Freezing one spin at a time: a lower bound for a Möbius ladder with 4 rungs in the Hubbard model

The eight sites have one orbital each, and the 12 bonds are 1–2–…–8, 1–5, 1–8, 2–6, 3–7 and 4–8. The Hamiltonian is H = −t Σ hᵢⱼ + U Σ nᵢ↑nᵢ↓, where hᵢⱼ = Σσ (c†ᵢσ cⱼσ + h.c.) hops along a bond. Here t = −1 and U = 1, so energies are in units of |t|.

We bound E₀, the lowest energy of this finite lattice model with 10 electrons, from below using only 8×8 matrices.

Bounds are rounded outwards (lower ones down, upper ones up), unless marked “about”. Gaps and percentages come from the printed numbers.

The one-electron levels are −2.414 (twice), −1, 0.414 (twice), 1 (twice) and 3, so 10 free electrons close a shell below a gap of 0.586. Minimizing the one-body part and the interaction separately gives about −8.00. From above, the best determinant found gives −6.8749 and a Lanczos vector of spin 0 over 3136 determinants gives E₀ ≤ −7.0228, a correlation energy of 0.1479.

Every multiplet has a state with five electrons of each spin. Write H = H↑ + H↓, where H↑ has the up spins' one-body terms and half of the interaction. The down electrons don't move in H↑ (a Falicov–Kimball model), so its minimum is found by freezing them on five sites, raising those by 0.5, and filling the lowest five levels. H↓ has the same minimum. There are 56 patterns, in 5 symmetry classes, and all were bounded in interval arithmetic in <0.01 s. A bond is cut if just one of its ends holds a frozen electron.

frozen on | equivalent patterns | bonds cut | moving electrons there | energy ≥
{1, 2, 3, 4, 5} | 8 | 5 | 2.69 | −3.5515
{1, 2, 4, 5, 7} | 8 | 9 | 2.74 | −3.5390
{1, 2, 3, 4, 6} | 16 | 7 | 2.76 | −3.5361
{1, 2, 3, 5, 7} | 8 | 7 | 2.85 | −3.4996
{1, 2, 3, 5, 6} | 16 | 5 | 2.92 | −3.4894

With {1, 2, 3, 4, 5} frozen, the filled levels are −2.200, −2.055, −0.661, 0.625 and 0.740, and the next is 1.315. No pattern cuts fewer than its five bonds. Before rounding, the filled levels add up to the table's first energy, so E₀ ≥ 2×(−3.5515) = −7.1030. That closes 92% of the distance from −8.00 to the upper bound and leaves 54% of the correlation energy. A term Σ wᵢ(nᵢ↑ − nᵢ↓) can be moved from one half to the other, but all sites are equivalent and the bound is concave in w, so that gains nothing. For other U and electron numbers N the same steps give:

U | N | a lowest pattern at w = 0 | bonds cut | E₀ ≥ | E₀ ≤ (determinant)
−4 | 10 | {1, 2, 4, 5, 7} | 9 | −25.517 | −23.999
0.5 | 10 | {1, 2, 3, 4, 5} | 5 | −8.496 | −8.437
2 | 10 | {1, 2, 3, 4, 5} | 5 | −4.563 | −3.774
4 | 10 | {1, 2, 3, 4, 5} | 5 | 0.035 | 1.672
8 | 10 | {1, 2, 3, 4, 5} | 5 | 8.581 | 11.040
16 | 10 | {1, 2, 3, 4, 5} | 5 | 24.985 | 27.172
1 | 4 | {1, 2} | 4 | −9.223 | −9.156
1 | 6 | {1, 3, 6} | 9 | −10.653 | −10.531
1 | 8 | {1, 2, 5, 6} | 4 | −9.264 | −8.953
1 | 12 | {1, 2, 3, 5, 6, 7} | 4 | −3.786 | −3.633
1 | 14 | {1, 2, 3, 4, 5, 6, 7} | 3 | 0.108 | 0.126